Weighted clusters for the spin-1/2 XY model on the pendant-spin octahedral lattice, J = (−1, −0.2), Δ = 0

Spins 1/2 sit on the infinite octahedral lattice with one extra site hanging from every site. Its 3D cell has six sites (A1 to A3, B1 to B3), and A2(−1,0,0) is A2 shifted by (−1,0,0) cells. Each cell's 15 bonds form two symmetry classes:
class 1, J₁ = −1: A1–A2, A1–A2(−1,0,0), A1–A2(0,0,1), A1–A2(−1,0,1), A1–A3, A1–A3(−1,0,0), A1–A3(0,1,0), A1–A3(−1,1,0), A2–A3, A2–A3(0,1,0), A2–A3(0,0,−1), A2–A3(0,1,−1) (making a connected net)
class 2, J₂ = −0.2: A1–B1, A2–B2, A3–B3 (to the pendant sites, making dimers)
H = Σ J (SˣᵢSˣⱼ + SʸᵢSʸⱼ + Δ SᶻᵢSᶻⱼ) counts each bond once, with Δ = 0 and ħ = 1. Bound the ground-state energy per site, e.

Bounds are rounded outwards (lower ones down, upper ones up). Unless stated otherwise, gaps and percentages come from the printed numbers.

Let t₁, t₂ be the means of ⟨SˣSˣ + SʸSʸ⟩ over each class and z₁, z₂ those of ⟨SᶻSᶻ⟩ over each class. Then e = −2t₁ − 0.1 t₂. One bond splits by its total Sᶻ, with levels −0.5, 0.5, 0 in class 1; −0.1, 0.1, 0 in class 2. Term by term, e ≥ −2 × 0.5 − (1/2) × 0.1 = −1.0500.

Any state bounds e from above. These repeat a unit along the given cell vectors, perhaps with commuting or disjoint gates on top, so that interval arithmetic can evaluate them on the infinite lattice.
optimized unit | repeated by | e ≤
six unentangled spins | (1,0,0) (0,1,0) (0,0,1) | −0.525 + 10⁻⁶
six spins with 15 commuting gates exp(−iθSᶻSᶻ), one a bond, in local axes | (1,0,0) (0,1,0) (0,0,1) | −0.5450
one 16-site and eight 1-site clusters | (1,1,0) (1,0,−2) (1,−1,0) | −0.5362
one 16-site and eight 1-site clusters joined by three 4-site gates | (1,1,0) (1,0,−2) (1,−1,0) | −0.5412

For Anderson's cluster bound, spread one cell's total couplings, −12 for t₁, −0.6 for t₂, 0 for z₁ and 0 for z₂, over the matching terms in a cluster, to make an operator W. Averaged over its symmetry copies, ⟨W⟩ = 6e in the ground state, so e ≥ λ/6 for its lowest eigenvalue λ. The weights can be tuned, and other terms added with weights that cancel over equivalent places, since neither changes that average. These are six of 46 clusters tried with tuned weights, each the best trade-off of bound and simplicity in its size range, except V, picked as a weaker contrast:
I, a class-2 bond with three of its eight neighbours: A1, B1, A2(−1,0,0), A3(−1,0,0), A3(−1,1,0)
II, a class-2 bond with five of its eight neighbours: A1, B1, A2(−1,0,0), A3(−1,0,0), A3(−1,1,0), A2(−1,0,1), A2
III, a class-2 bond with seven of its eight neighbours: A1, B1, A2(−1,0,0), A3(−1,0,0), A3(−1,1,0), A2(−1,0,1), A2, A3, A3(0,1,0)
IV, A1 with its nine neighbours and two further sites: A1, B1, A2, A3, A2(−1,0,0), A2(0,0,1), A3(−1,0,0), A3(0,1,0), A2(−1,0,1), A3(−1,1,0), A1(1,0,0), A1(−1,0,0)
V, a class-1 square with six of its 22 neighbours and two further sites: A1, A2, A1(1,0,0), A2(0,0,1), A3, A3(0,1,0), B3, B3(0,1,0), B1, B2, B1(1,0,0), B2(0,0,1)
VI, A1 with its nine neighbours and four further sites: A1, A2(−1,0,0), A3(−1,0,0), A3(−1,1,0), A2(−1,0,1), A2, A3, A3(0,1,0), A2(0,0,1), A1(−1,0,0), A1(1,0,0), B1, A1(0,1,0), A1(0,−1,0)

The table has certified lower bounds on e, with the number of free weights in brackets. The gap is from a row's best bound to the best trial state's energy, relative to that energy's magnitude, 0.5450.
cluster | sites | bonds by class | equal weights | tuned weights | added pair terms | added four-site terms | gap | seconds
I | 5 | 5+1 | −0.6801 | −0.6725 (4) | −0.6722 (6) | −0.6722 (10) | 23% | 0.1
II | 7 | 9+1 | −0.6239 | −0.6128 (10) | −0.6127 (18) | −0.6126 (87) | 12% | 0.5
III | 9 | 13+1 | −0.6114 | −0.5887 (14) | −0.5883 (34) | not run | 7.9% | 0.7
IV | 12 | 24+1 | −0.5996 | −0.5778 (4) | −0.5770 (6) | −0.5770 (28) | 5.9% | 4
V | 12 | 12+6 | −0.6151 | none free | none free | none free | 13% | 0.7
VI | 14 | 28+1 | −0.5912 | −0.5735 (10) | −0.5718 (30) | not run | 4.9% | 9
On VI, tuned weights close 38% of the gap from −0.5912 and added pair terms 3.7%. The 9 sites of III beat the 12 of V by 0.0268.

Number the sites of VI from 1 to 14. Each row's terms share its weight evenly.
for | terms | equal weight | mean in a ground state of that W | tuned weight
t₁ | 1–2, 1–5, 1–6, 1–9 | −12/7 | 0.261 | −5.48
t₁ | 1–3, 1–4, 1–7, 1–8 | −12/7 | 0.256 | −7.81
t₁ | 2–3, 2–4, 3–5, 4–5, 6–7, 6–8, 7–9, 8–9 | −24/7 | 0.286 | 3.38
t₁ | 2–10, 5–10, 6–11, 9–11 | −12/7 | 0.300 | −0.43
t₁ | 3–10, 4–10, 7–11, 8–11 | −12/7 | 0.284 | −0.35
t₁ | 3–14, 4–13, 7–14, 8–13 | −12/7 | 0.292 | −1.31
t₂ | 1–12 | −0.6 | 0.299 | −0.6
z₁ | 1–2, 1–5, 1–6, 1–9 | 0 | −0.024 | −0.62
z₁ | 1–3, 1–4, 1–7, 1–8 | 0 | −0.021 | −2.76
z₁ | 2–3, 2–4, 3–5, 4–5, 6–7, 6–8, 7–9, 8–9 | 0 | −0.043 | 3.93
z₁ | 2–10, 5–10, 6–11, 9–11 | 0 | −0.053 | 0.03
z₁ | 3–10, 4–10, 7–11, 8–11 | 0 | −0.040 | 0.35
z₁ | 3–14, 4–13, 7–14, 8–13 | 0 | −0.056 | −0.93
z₂ | 1–12 | 0 | −0.051 | 0
Equal weights let t₁ be 0.256 on 1–3 but 0.300 on the equivalent 2–10. Tuning gives these two terms the weights −2.0 and −0.11, and both means become 0.274 in a mixture of the tuned W's lowest states. For total Sᶻ = 0, 1, 2, 3, 4, W's lowest levels are −3.4407, −3.4164, −3.3289, −3.1603, −2.8587, and no other sector goes below the least of them. With these rounded weights, interval Cholesky factorization proves W ≥ −3.4408, so e ≥ −0.5735.

That optimum still tells apart operators that the lattice makes equivalent. Added terms equalize the sets (a), (b) and (c) in turn, each the best of up to four tried, using five of the 20 further free weights.
set | added terms | mean just before its turn | weight
(a) | SˣSˣ + SʸSʸ on 1–13, 1–14 | 0.249 | −0.4
(a) | SˣSˣ + SʸSʸ on 2–6, 5–9 | 0.270 | 0.2
(a) | SˣSˣ + SʸSʸ on 3–7, 4–8 | 0.269 | 0.2
(b) | SˣSˣ + SʸSʸ on 1–10, 1–11 | 0.249 | −0.4
(b) | SˣSˣ + SʸSʸ on 2–5, 6–9 | 0.260 | 0.2
(b) | SˣSˣ + SʸSʸ on 3–4, 7–8 | 0.261 | 0.2
(c) | SˣSˣ + SʸSʸ on 2–7, 2–8, 3–6, 3–9, 4–6, 4–9, 5–7, 5–8 | 0.270 | 0.4
(c) | SˣSˣ + SʸSʸ on 2–13, 2–14, 5–13, 5–14, 6–13, 6–14, 9–13, 9–14 | 0.264 | −0.4
The 14 earlier weights are now −7.5, −7.7, 3.4, 0.1, −0.3, 0, −0.6, −2, −2.2, 3.3, 0.5, 0.1, 0.3, 0. With this rounding, W ≥ −3.4343, so e ≥ −0.5724, a gain of 0.0011. With unrounded weights, the three steps bring 35%, 39% and 27% of the gain (101% in all, owing to rounding). The table's −0.5718 comes from a separate certificate, with all 30 free weights tuned to seven decimals.

The best lower bound is the table's entry for VI with added pair terms, whose certificate isn't printed. So −0.5718 ≤ e ≤ −0.5450, which is 0.0200 to 0.0468 below the unentangled state's −0.525. Quantum Monte Carlo on 1296 sites at temperature 1/40 gives an uncertified −0.5461 ± 0.0002, 96% of the way from the lower bound to the upper.
uncertified mean | optimum of cluster VI | best trial state | difference × coefficient in e
t₁ | 0.2728 | 0.2600 | 0.0256
t₂ | 0.2619 | 0.2499 | 0.0012
z₁ | −0.0256 | −0.0178 | 0.0000
z₂ | −0.0146 | −0.0061 | 0.0000
The last column adds up to 0.0268, which is cluster VI's gap.

Retuning cluster IV, without added terms, at other values of Δ gives these bounds, beside its uncertified means:
Δ | e ≥ | t₁ | t₂ | z₁ | z₂
−0.6 | −0.6140 | 0.28 | 0.25 | −0.03 | −0.01
−0.4 | −0.6016 | 0.28 | 0.26 | −0.03 | −0.01
−0.2 | −0.5895 | 0.28 | 0.26 | −0.03 | −0.01
0.2 | −0.5665 | 0.28 | 0.26 | −0.03 | −0.02
0.4 | −0.5555 | 0.28 | 0.27 | −0.03 | −0.02
0.8 | −0.5348 | 0.27 | 0.27 | −0.02 | −0.02
Used as a trial state at another Δ, the original ground state has energy e + (−2z₁ − 0.1 z₂)(Δ), which can't be below that row's bound. Since e ≤ −0.5450, Δ = 0.8 gives 2z₁ + 0.1 z₂ ≤ (−0.5348 + 0.5450)/(−0.8) ≤ −0.012 and Δ = −0.6 gives 2z₁ + 0.1 z₂ ≥ (−0.6140 + 0.5450)/0.6 ≥ −0.115.